Keeping one direction of a positive remainder for a quadratic-plus-quartic potential on the line

(a) A particle on the line has H = −d²/dx² + V with V = x⁴/2 + 2x² (ħ²/2m = 1). E₀ is its lowest energy. Compare V with a solvable potential, then improve that bound by the Cauchy–Schwarz inequality.
(b) E₀ is its lowest energy among odd states. The rest is as in (a).

Bounds are rounded outwards (lower ones down, upper ones up). Percentages come from the rounded numbers as printed.

(a) The ground state has no node, so work among even states. By symmetry all formulas are written for x > 0.

With the harmonic potential V₀ = 4x², H₀ has levels eₙ = 2(4n + 1). It has φ = e^(−x²) at energy e₀ = 2 and a gap Δ = 8 above it. The remainder P = V − V₀ + 2 is nonnegative,
  V − V₀ + 2 = x⁴/2 − 2x² + 2 = (1/2)(x² − 2)² ≥ 0
and dropping it gives E₀ ≥ 2 − 2 = 0.

Keep instead P ≥ |Pφ⟩⟨Pφ|/⟨P⟩ and H₀ ≥ e₀ + Δ(1 − |φ⟩⟨φ|). Their sum exceeds e₀ by at least the lower eigenvalue δ of a 2 × 2 matrix on the span of φ and Pφ, with trace Δ + ⟨P²⟩/⟨P⟩ and determinant Δ⟨P⟩. Averaging over the normalized φ², ⟨xⁿ⁺²⟩/⟨xⁿ⟩ = (n + 1)/4, so ⟨x²⟩ = 1/4, ⟨x⁴⟩ = 3/16, ⟨x⁶⟩ = 15/64 and ⟨x⁸⟩ = 105/256. Then
  ⟨P⟩ = ⟨x⁴/2 − 2x² + 2⟩ = 3/32 − 1/2 + 2 = 51/32
  ⟨P²⟩ = ⟨x⁸/4 − 2x⁶ + 6x⁴ − 8x² + 4⟩ = 105/1024 − 15/32 + 9/8 − 2 + 4 = 2825/1024
  trace = 8 + (2825/1024)/(51/32) = 15881/1632 and determinant = 51/4
so E₀ ≥ δ = 15881/3264 − √((15881/3264)² − 51/4) > 1.5604. From above, φ itself gives E₀ ≤ 51/32 < 1.5938.

Take ψ = (1 + x²/2)φ with φ = e^(−5x²/4), so that ψ′/φ = −5x³/4 − 3x/2. Averaging over the normalized φ², ⟨xⁿ⁺²⟩/⟨xⁿ⟩ = (n + 1)/5, so ⟨x²⟩ = 1/5, ⟨x⁴⟩ = 3/25, ⟨x⁶⟩ = 3/25 and ⟨x⁸⟩ = 21/125. Then
  norm = ⟨x⁴/4 + x² + 1⟩ = 3/100 + 1/5 + 1 = 123/100
  kinetic = ⟨25x⁶/16 + 15x⁴/4 + 9x²/4⟩ = 3/16 + 9/20 + 9/20 = 87/80
  potential = ⟨x⁸/8 + x⁶ + 5x⁴/2 + 2x²⟩ = 21/1000 + 3/25 + 3/10 + 2/5 = 841/1000
and E₀ ≤ (87/80 + 841/1000)/(123/100) = 3857/2460 < 1.5679.

So 1.5604 ≤ E₀ ≤ 1.5679, a gap of 0.48% of the zero-point energy. Numerically (uncertified) E₀ ≈ 1.56517. On the same scale the lower bounds 0.0000 and 1.5604 miss it by 100% and 0.30%, and the upper bounds 1.5938 and 1.5679 by 1.8% and 0.17%. The projection recovers 99.7% of what dropping P lost.

(b) Writing ψ = xf(|x|) makes f a radial function in 3 dimensions, with ∇²f = f″ + 2f′/x and weight x². Below, x stands for |x|.

With the harmonic potential V₀ = 4x², H₀ has levels eₙ = 2(4n + 3). It has φ = e^(−x²) at energy e₀ = 6 and a gap Δ = 8 above it. The remainder P = V − V₀ + 2 is nonnegative,
  V − V₀ + 2 = x⁴/2 − 2x² + 2 = (1/2)(x² − 2)² ≥ 0
and dropping it gives E₀ ≥ 6 − 2 = 4.

Averaging over the normalized φ², ⟨xⁿ⁺²⟩/⟨xⁿ⟩ = (n + 3)/4, so ⟨x²⟩ = 3/4, ⟨x⁴⟩ = 15/16, ⟨x⁶⟩ = 105/64 and ⟨x⁸⟩ = 945/256. Then
  ⟨P⟩ = ⟨x⁴/2 − 2x² + 2⟩ = 15/32 − 3/2 + 2 = 31/32
  ⟨P²⟩ = ⟨x⁸/4 − 2x⁶ + 6x⁴ − 8x² + 4⟩ = 945/1024 − 105/32 + 45/8 − 6 + 4 = 1297/1024
  trace = 8 + (1297/1024)/(31/32) = 9233/992 and determinant = 31/4
so E₀ ≥ 4 + δ = 4 + 9233/1984 − √((9233/1984)² − 31/4) > 4.9244. From above, φ itself gives E₀ ≤ 4 + 31/32 = 159/32 < 4.9688.

Take f = (1 + x²/2)φ with φ = e^(−5x²/4), so that f′/φ = −5x³/4 − 3x/2. Averaging over the normalized φ², ⟨xⁿ⁺²⟩/⟨xⁿ⟩ = (n + 3)/5, so ⟨x²⟩ = 3/5, ⟨x⁴⟩ = 3/5, ⟨x⁶⟩ = 21/25 and ⟨x⁸⟩ = 189/125. Then
  norm = ⟨x⁴/4 + x² + 1⟩ = 3/20 + 3/5 + 1 = 7/4
  kinetic = ⟨25x⁶/16 + 15x⁴/4 + 9x²/4⟩ = 21/16 + 9/4 + 27/20 = 393/80
  potential = ⟨x⁸/8 + x⁶ + 5x⁴/2 + 2x²⟩ = 189/1000 + 21/25 + 3/2 + 6/5 = 3729/1000
and E₀ ≤ (393/80 + 3729/1000)/(7/4) = 2469/500 = 4.938.

So 4.9244 ≤ E₀ ≤ 4.9380, a gap of 0.28% of the height above the bottom of the well. Numerically (uncertified) E₀ ≈ 4.93460. On the same scale the lower bounds 4.0000 and 4.9244 miss it by 19% and 0.21%, and the upper bounds 4.9688 and 4.9380 by 0.69% and 0.069%. The projection recovers 99% of what dropping P lost.